Which occupied and virtual blocks of T1 and T2 matter: 6 electrons in 5 orbitals of nitrosyl fluoride with its O–N bond stretched to 1.70 Å

Nitrosyl fluoride (FNO, SMILES O=NF), with its O–N bond stretched from 1.14 to 1.70 Å. We keep 6 electrons in 5 localized RHF/cc-pVDZ orbitals, and freeze the other 18. Filled in the mean field: 1 = sp(N), 2 = σ(O–N), 3 = p(O). Empty: 4 = p(N), 5 = σ*(O–N).

H = Σ h_pq E_pq + ½ Σ (pq|rs)(E_pq E_rs − δ_qr E_ps), where E_pq = a_p†a_q + b_p†b_q, and a and b annihilate up and down electrons. Our bounds are for this finite model, defined by these rounded integrals, with h_pq = h_qp, (pq|rs) = (qp|rs) = (rs|pq) and all others zero. All energies are in millihartree.
h11 = −3365, h22 = −3419, h33 = −2670, h44 = −2973, h55 = −2743, h12 = −261, h15 = 74, h25 = 149, h34 = −143
(11|11) = 813, (11|22) = 538, (11|33) = 298, (11|44) = 637, (11|55) = 380, (22|22) = 715, (22|33) = 451, (22|44) = 572, (22|55) = 558, (33|33) = 680, (33|44) = 371, (33|55) = 618, (44|44) = 643, (44|55) = 434, (55|55) = 700
(12|12) = 39, (13|13) = 9, (14|14) = 103, (15|15) = 23, (23|23) = 20, (24|24) = 39, (25|25) = 161, (34|34) = 84, (35|35) = 31, (45|45) = 18
(11|12) = −32, (11|15) = 39, (11|25) = −153, (11|34) = 113, (22|12) = 53, (22|15) = −32, (22|25) = −104, (22|34) = 44, (33|12) = 19, (33|15) = −32, (33|25) = 124, (33|34) = −126, (44|12) = 19, (44|15) = −3, (44|25) = −125, (44|34) = 90, (55|12) = 24, (55|15) = −35, (55|25) = 96, (55|34) = −79
(12|15) = −28, (12|25) = −12, (12|34) = 3, (13|14) = 30, (13|23) = 5, (13|24) = 11, (13|35) = −3, (13|45) = −5, (14|23) = 17, (14|24) = 32, (14|35) = −3, (14|45) = −18, (15|25) = −8, (15|34) = 9, (23|24) = 16, (23|35) = 14, (23|45) = −15, (24|35) = −10, (24|45) = −21, (25|34) = −94, (35|45) = −7

We want the energy E of the lowest singlet to within 0.4, using only some blocks of the three-index conditions. A block takes each factor from one class of the mean field's orbitals: occupied (o), {1,2,3}; virtual (v), {4,5}. The variational 2-RDM (two-electron reduced density matrix) lower bound, or bootstrap, is a semidefinite program. Its unknowns are the one- and two-body moments (expectation values), and it minimizes ⟨H⟩ under conditions that the true state meets. The moments that it finds, the minimizer, need not be those of any state. They can be taken real, and averaged over spin rotations and the changes of orbitals' signs that leave H unchanged. We start with the sum rules ⟨N⟩ = 6, ⟨E_pq N⟩ = 6⟨E_pq⟩ and ⟨S²⟩ = 0, and with ⟨O†O⟩ ≥ 0 for every O that removes two electrons (the P condition), adds two (Q) or moves one (G). At each step we try further conditions, shortlist them, and from that list keep the cheapest that meets the target, or else the cheapest that gains at least half as much as the best. A new block can be a matrix of its own, or share one with other blocks, which adds the entries between them. If it joins the last matrix that we kept, we count only the rise in cost.

For orbital 1, say, α1 = a1†a1, β1 = b1†b1, α1′ = 1 − α1, n1 = E11, m1 = 2 − n1, S1 is its spin, and z1 and d1 project on zero and double occupation. A configuration lists the number of electrons in each orbital. The upper bound comes from a trial state, here the lowest singlet eigenvector, at −11857.778. Its main configurations, with their weights rounded down, are 22200 41.5%, 22110 26.0%, 21111 16.5%, 21201 4.8%, 12111 3.8%, 22020 3.1%. Numbers are computed in floating point unless they are called proved. Proved bounds are rounded outwards. Unproved energies and gains can be off by 1 in their last digit, as we round them so that they add up. Working uses the printed numbers, an expectation value given without working uses the unrounded moments, and a 0 may be a small number rounded.

Step 1. P, Q and G give −11869.419, which leaves a gap of 11.641. We show a few of the moments, rounded, in units of 10⁻⁴. We mostly pick ones that differ a lot from the trial state's, or that a test below depends on.
moment | meaning | trial state | minimizer
m3 | holes in p(O) | 5565 | 5367
S2·S3 | spin correlation of σ(O–N) and p(O) | −545 | −434
S4·S5 | spin correlation of p(N) and σ*(O–N) | −623 | −484
E52² | a pair from σ(O–N) to σ*(O–N) | −1874 | −2220
E42E23 | electrons from σ(O–N) to p(N) and from p(O) to σ(O–N) | −62 | 168
E52E43 | electrons from σ(O–N) to σ*(O–N) and from p(O) to p(N) | 4549 | 5331
E53E45 | electrons from p(O) to σ*(O–N) and from σ*(O–N) to p(N) | 38 | −243
Against the trial state, the minimizer changes the terms of H that move no electrons by +8.15. Among the others, it saves most on moving two electrons from σ(O–N) and p(O) to p(N) and σ*(O–N) (−13.13), then a pair from σ(O–N) to σ*(O–N) (−5.58), then an electron from p(O) to p(N) (−5.26).

To find the numbered tests, we scan thousands of simple three-index inequalities at the minimizer, and pick a few that it breaks, favouring short ones with a large estimated gain.

Erdahl's T2 condition is ⟨O†O + OO†⟩ ≥ 0 for any sum O of products of a creator followed by two annihilators. The three-body terms cancel.
(1) This tests the amplitude for moving an electron from p(O) to p(N) with the T2 operators u = E24a3, v = E24a4 and w = E53a4, writing (u,v) for ⟨u†v + vu†⟩.
(u,u) = ⟨m3 − ½ m2m3 + ½ m2n4 − ½ m3n4 − 2 S2·S4⟩ = 5367 − ½(1996) + ½(1993) − ½(6300) − 2(364) = 1487.5
(v,v) = ⟨1 − ½ m2 − n4 + d4 + ½ m2n4⟩ = 10000 − ½(2572) − 5420 + 494 + ½(1993) = 4784.5
(w,w) = ⟨n4 − ½ m3n4 + ½ m3n5 − ½ n4n5 − 2 S3·S5⟩ = 5420 − ½(6300) + ½(2489) − ½(2514) − 2(420) = 1417.5
(u,v) = ⟨−½ E43 + ½ E43n4 + ½ E43m2 − ½ E42E23⟩ = −½(4537) + ½(−1848) + ½(1033) − ½(168) = −2760
(u,w) = ⟨−½ E53E32 − ½ E42E54⟩ = −½(780) − ½(−738) = −21
(v,w) = ⟨½ E42E53⟩ = ½(−1336) = −668
For O = 7u + 4v + 2w, (O,O) = 49(1487.5) + 16(4784.5) + 4(1417.5) + 56(−2760) + 28(−21) + 16(−668) = −10726.5, which is impossible. The trial state gives 6823.

T1 is like T2, but for products of three annihilators.
(2) This tests the amplitude for moving an electron from p(O) to p(N) with the T1 operators u = a3a4b5, v = b3a4a5 and w = a4b4a5.
(u,u) = ⟨α3α4β5 + α3′α4′β5′⟩ = ⟨½ m3 − ¼ m3n4 − ¼ m3n5 + ¼ n4n5 + ⅓ S3·S4 − ⅓ S3·S5 − ⅓ S4·S5⟩ = 51
(v,v) = ⟨β3α4α5 + β3′α4′α5′⟩ = ⟨½ m3 − ¼ m3n4 − ¼ m3n5 + ¼ n4n5 − ⅓ S3·S4 − ⅓ S3·S5 + ⅓ S4·S5⟩ = 1898
(w,w) = ⟨α4β4α5 + α4′β4′α5′⟩ = ⟨1 − n4 − ½ n5 + d4 + ½ n4n5⟩ = 4740
(u,v) = ⟨−a3†b5†b3a5⟩ = ⟨⅔ S3·S5⟩ = 280
(u,w) = ⟨a5†b4†b5a3⟩ = ⟨⅙ E43n5 + ⅓ E53E45⟩ = 132
(v,w) = ⟨b4†b3 − b4†b3α4 − b4†b3α5⟩ = ⟨½ E43 − ½ E43n4 − ⅓ E43n5 − ⅙ E53E45⟩ = 2806
For O = 4u − 2v + w, (O,O) = 16(51) + 4(1898) + 4740 − 16(280) + 8(132) − 4(2806) = −1500, which is impossible. The trial state gives 429.

A condition's cost is its number of Lagrange multipliers: one for an equation or inequality, and r(r + 1)/2 for each spin block with r rows, which makes 1000 for P, Q and G. Its least eigenvalue is that of its matrix at the current minimizer, in the moments' units, with a row for each distinct product of operators. Its gain is the rise in the bound when we add it and solve again.
condition | cost | least eigenvalue | gain
T1 on ooo | 37 | 4737 | 0.000
T1 on oov | 192 | −51 | 0.693
T1 on ovv | 84 | −58 | 0.706
T1 on vvv | 3 | 4740 | 0.000
T2 on o†oo | 423 | 0.63 | 0.000
T2 on o†ov | 837 | −42 | 1.286
T2 on o†vv | 84 | 4713 | 0.000
T2 on v†oo | 192 | 4720 | 0.000
T2 on v†ov | 378 | −58 | 0.987
T2 on v†vv | 39 | 754 | 0.000
We keep T1 on ovv, and the gap falls to 10.935.

Step 2.
moment | meaning | trial state | minimizer
m3 | holes in p(O) | 5565 | 5285
S4·S5 | spin correlation of p(N) and σ*(O–N) | −623 | −539
E32² | a pair from σ(O–N) to p(O) | 108 | 186
E52E34 | electrons from σ(O–N) to σ*(O–N) and from p(N) to p(O) | 263 | −653
E52E43 | electrons from σ(O–N) to σ*(O–N) and from p(O) to p(N) | 4549 | 5480

(3) This tests the amplitude for moving an electron from p(O) to p(N) with the T2 operators u = b2†a3a4, v = b3†a2a4 and w = b3†a2a3.
(u,u) = ⟨β2′α3α4 + β2α3′α4′⟩ = ⟨½ m3 − ¼ m2m3 + ¼ m2n4 − ¼ m3n4 + ⅓ S2·S3 + ⅓ S2·S4 + ⅓ S3·S4⟩ = 9
(v,v) = ⟨α2β3′α4 + α2′β3α4′⟩ = ⟨½ m2 − ¼ m2m3 − ¼ m2n4 + ¼ m3n4 + ⅓ S2·S3 + ⅓ S2·S4 + ⅓ S3·S4⟩ = 732
(w,w) = ⟨α2α3β3′ + α2′α3′β3⟩ = ⟨½ m3 − z3 + ⅔ S2·S3⟩ = 1901
(u,v) = ⟨−a3†b3†b2a2⟩ = ⟨−½ E32²⟩ = −93
(u,w) = ⟨a4†b3†b2a2⟩ = ⟨½ E32E42⟩ = 52
(v,w) = ⟨−a4†a3α2′ + a4†a3β3′⟩ = ⟨½ E43m3 − ⅙ E43m2 − ⅙ E42E23⟩ = −1084
For O = 5u + 2v + w, (O,O) = 25(9) + 4(732) + 1901 + 20(−93) + 10(52) + 4(−1084) = −622, which is impossible. The trial state gives 621.

(4) This tests the amplitude for moving an electron from p(O) to p(N) with the T2 operators u = E24a3, v = E24a4 and w = E54a4.
(u,u) = ⟨m3 − ½ m2m3 + ½ m2n4 − ½ m3n4 − 2 S2·S4⟩ = 1477
(v,v) = ⟨1 − ½ m2 − n4 + d4 + ½ m2n4⟩ = 4834
(w,w) = ⟨½ n5 + d4 − ½ n4n5⟩ = 789
(u,v) = ⟨−½ E43 + ½ E43n4 + ½ E43m2 − ½ E42E23⟩ = −2726
(u,w) = ⟨−½ E32E54 − ½ E52E34⟩ = −143
(v,w) = ⟨½ E52 − ½ E52n4⟩ = 729
For O = 5u + 3v − 2w, (O,O) = 25(1477) + 9(4834) + 4(789) + 30(−2726) − 20(−143) − 12(729) = −4081, which is impossible. The trial state gives 3748.

From here on we list a block on its own only if its least eigenvalue is negative, and among the six lowest for single blocks. We try only a few shared matrices: up to five that add a block to the last matrix that we kept and, from step 3, up to two that pair new blocks of the other type, T1 or T2. Where there are more to choose from, we compare their least eigenvalues, and favour low ones. We solve with 12 conditions, and list 7.
condition | cost | least eigenvalue | gain
T1 on oov | 192 | −14 | 0.118
T2 on o†oo | 423 | −4.1 | 0.016
T2 on o†ov | 837 | −23 | 0.607
T2 on v†ov | 378 | −14 | 0.295
T1 on ovv and ooo in one matrix | 136 | −14 | 0.180
T1 on ovv and oov in one matrix | 426 | −55 | 1.004
T1 on ovv and vvv in one matrix | 27 | −120 | 1.128
We keep T1 on ovv and vvv in one matrix, and the gap falls to 9.807.

Step 3.
moment | meaning | trial state | minimizer
m3 | holes in p(O) | 5565 | 5300
n4 | electrons in p(N) | 5595 | 5414
z3 | p(O) empty | 443 | 347
S4·S5 | spin correlation of p(N) and σ*(O–N) | −623 | −525
E52E43 | electrons from σ(O–N) to σ*(O–N) and from p(O) to p(N) | 4549 | 5618

(5) This tests the amplitude for moving an electron from p(O) to p(N) with the T1 operators u = a3b3a4, v = a1b1a4 and w = a1b1a3.
(u,u) = ⟨α3β3α4 + α3′β3′α4′⟩ = ⟨½ n4 + z3 − ½ m3n4⟩ = 7
(v,v) = ⟨α1β1α4 + α1′β1′α4′⟩ = ⟨½ n4 + z1 − ½ m1n4⟩ = 2404
(w,w) = ⟨α1β1α3 + α1′β1′α3′⟩ = ⟨1 − m1 − ½ m3 + z1 + ½ m1m3⟩ = 6958
(u,v) = ⟨a3†b3†b1a1⟩ = ⟨½ E31²⟩ = 113
(u,w) = ⟨−a4†b3†b1a1⟩ = ⟨−½ E31E41⟩ = −244
(v,w) = ⟨a4†a3 − a4†a3α1′ − a4†a3β1′⟩ = ⟨½ E43 − ½ E43m1⟩ = 2208
For O = 17u − 2v + w, (O,O) = 289(7) + 4(2404) + 6958 − 68(113) + 34(−244) − 4(2208) = −6215, which is impossible. The trial state gives 5597.

(6) This tests the amplitude for moving an electron from p(O) to p(N) with the T2 operators u = b2†a3a4, v = b3†a2a4 and w = b4†a2a4.
(u,u) = ⟨β2′α3α4 + β2α3′α4′⟩ = ⟨½ m3 − ¼ m2m3 + ¼ m2n4 − ¼ m3n4 + ⅓ S2·S3 + ⅓ S2·S4 + ⅓ S3·S4⟩ = 9
(v,v) = ⟨α2β3′α4 + α2′β3α4′⟩ = ⟨½ m2 − ¼ m2m3 − ¼ m2n4 + ¼ m3n4 + ⅓ S2·S3 + ⅓ S2·S4 + ⅓ S3·S4⟩ = 724
(w,w) = ⟨α2α4β4′ + α2′α4′β4⟩ = ⟨½ n4 − d4 + ⅔ S2·S4⟩ = 2507
(u,v) = ⟨−a3†b3†b2a2⟩ = ⟨−½ E32²⟩ = −89
(u,w) = ⟨−a3†b4†b2a2⟩ = ⟨−½ E32E42⟩ = −48
(v,w) = ⟨b4†b3α2′ − b4†b3α4⟩ = ⟨−½ E43n4 + ⅓ E43m2 − ⅙ E42E23⟩ = 1142
For O = 11u + 3v − w, (O,O) = 121(9) + 9(724) + 2507 + 66(−89) − 22(−48) − 6(1142) = −1558, which is impossible. The trial state gives 1601.

We solve with 12 conditions, and list 8.
condition | cost | least eigenvalue | gain
T1 on oov | 192 | −16 | 0.107
T2 on o†oo | 423 | −8.8 | 0.044
T2 on o†ov | 837 | −22 | 0.595
T2 on v†ov | 378 | −15 | 0.278
T1 on ovv, vvv and ooo in one matrix | 152 | −69 | 0.821
T1 on ovv, vvv and oov in one matrix | 462 | −135 | 2.323
T2 on o†oo and o†ov in one matrix | 2394 | −63 | 1.859
T2 on o†ov and v†ov in one matrix | 2295 | −62 | 1.730
We keep T1 on ovv, vvv and oov in one matrix, and the gap falls to 7.484.

Step 4.
moment | meaning | trial state | minimizer
m3 | holes in p(O) | 5565 | 5356
n4 | electrons in p(N) | 5595 | 5394
S4·S5 | spin correlation of p(N) and σ*(O–N) | −623 | −546
E52² | a pair from σ(O–N) to σ*(O–N) | −1874 | −2096
E52E43 | electrons from σ(O–N) to σ*(O–N) and from p(O) to p(N) | 4549 | 5206
Against the trial state, the minimizer changes the terms of H that move no electrons by +2.84. Among the others, it saves most on moving two electrons from σ(O–N) and p(O) to p(N) and σ*(O–N) (−11.33), then a pair from σ(O–N) to σ*(O–N) (−3.58).

We solve with 10 conditions, and list 6.
condition | cost | least eigenvalue | gain
T2 on o†oo | 423 | −7.0 | 0.040
T2 on o†ov | 837 | −16 | 0.329
T2 on v†ov | 378 | −5.1 | 0.034
T1 on ovv, vvv, oov and ooo in one matrix | 302 | −41 | 1.086
T2 on o†ov and v†ov in one matrix | 2295 | −26 | 0.736
T2 on o†oo and o†ov in one matrix | 2394 | −25 | 0.993
We keep T1 on ovv, vvv, oov and ooo in one matrix, and the gap falls to 6.398.

Step 5.
moment | meaning | trial state | minimizer
m3 | holes in p(O) | 5565 | 5359
n4 | electrons in p(N) | 5595 | 5421
S4·S5 | spin correlation of p(N) and σ*(O–N) | −623 | −548
E52² | a pair from σ(O–N) to σ*(O–N) | −1874 | −2046
E52E43 | electrons from σ(O–N) to σ*(O–N) and from p(O) to p(N) | 4549 | 5096

We solve with 8 conditions, and list 5.
condition | cost | least eigenvalue | gain
T2 on o†oo | 423 | −3.3 | 0.010
T2 on o†ov | 837 | −8.4 | 0.148
T2 on v†ov | 378 | −2.2 | 0.012
T2 on o†oo and o†ov in one matrix | 2394 | −15 | 0.598
T2 on o†ov and v†ov in one matrix | 2295 | −12 | 0.426
We keep T2 on o†ov and v†ov in one matrix, and the gap falls to 5.972.

Step 6.
moment | meaning | trial state | minimizer
m3 | holes in p(O) | 5565 | 5403
n4 | electrons in p(N) | 5595 | 5460
S4·S5 | spin correlation of p(N) and σ*(O–N) | −623 | −564
E52 | an electron from σ(O–N) to σ*(O–N) | 4261 | 4291
E52E43 | electrons from σ(O–N) to σ*(O–N) and from p(O) to p(N) | 4549 | 5066

We solve with 8 conditions, and list 4.
condition | cost | least eigenvalue | gain
T2 on o†ov, v†ov and o†oo in one matrix | 2313 | −13 | 0.583
T2 on o†ov, v†ov and o†vv in one matrix | 894 | −33 | 0.442
T2 on o†ov, v†ov and v†oo in one matrix | 1452 | −40 | 0.559
T2 on o†ov, v†ov and v†vv in one matrix | 579 | −0.46 | 0.007
We keep T2 on o†ov, v†ov and o†vv in one matrix, and the gap falls to 5.530.

Step 7.
moment | meaning | trial state | minimizer
m3 | holes in p(O) | 5565 | 5397
n4 | electrons in p(N) | 5595 | 5468
m3n4 | holes in p(O) times electrons in p(N) | 6422 | 6171
E52 | an electron from σ(O–N) to σ*(O–N) | 4261 | 4268
E52E43 | electrons from σ(O–N) to σ*(O–N) and from p(O) to p(N) | 4549 | 5002
Against the trial state, the minimizer changes the terms of H that move no electrons by +3.01. Among the others, it saves most on moving two electrons from σ(O–N) and p(O) to p(N) and σ*(O–N) (−7.91).

We solve with 6 conditions, and list 3.
condition | cost | least eigenvalue | gain
T2 on o†ov, v†ov, o†vv and o†oo in one matrix | 2664 | −39 | 2.130
T2 on o†ov, v†ov, o†vv and v†oo in one matrix | 1686 | −30 | 1.119
T2 on o†ov, v†ov, o†vv and v†vv in one matrix | 681 | −26 | 0.574
We keep T2 on o†ov, v†ov, o†vv and v†oo in one matrix, and the gap falls to 4.411.

We stop here, at our limit of seven steps.

T2′ extends T2 by letting each of its two squares add its own single annihilators, on any of the same orbitals, to O.
These seven additions cost 5750, and fall short of the target. Leaving out each matrix in turn would lose 0.337 and 1.987. For comparison, P, Q and G would leave 6.398 with all of T1 at a cost of 875, or 1.796 with all of T2′ at a cost of 10455.

For the conditions that we kept, the Lagrange multipliers write H as a constant plus terms with nonnegative expectation values (a sum-of-squares certificate, too long to print). Rounding them and the trial state, checking in exact arithmetic and rounding the result outwards proves −11862.190 ≤ E ≤ −11857.778.
Evaluating the certificate in the trial state shows where the remaining gap is, rounded so as to add up: 0.443 in Q, 1.457 in G, 0.344 in T1 on ovv, vvv, oov and ooo in one matrix and 2.167 in T2 on o†ov, v†ov, o†vv and v†oo in one matrix. The other condition has under 0.001.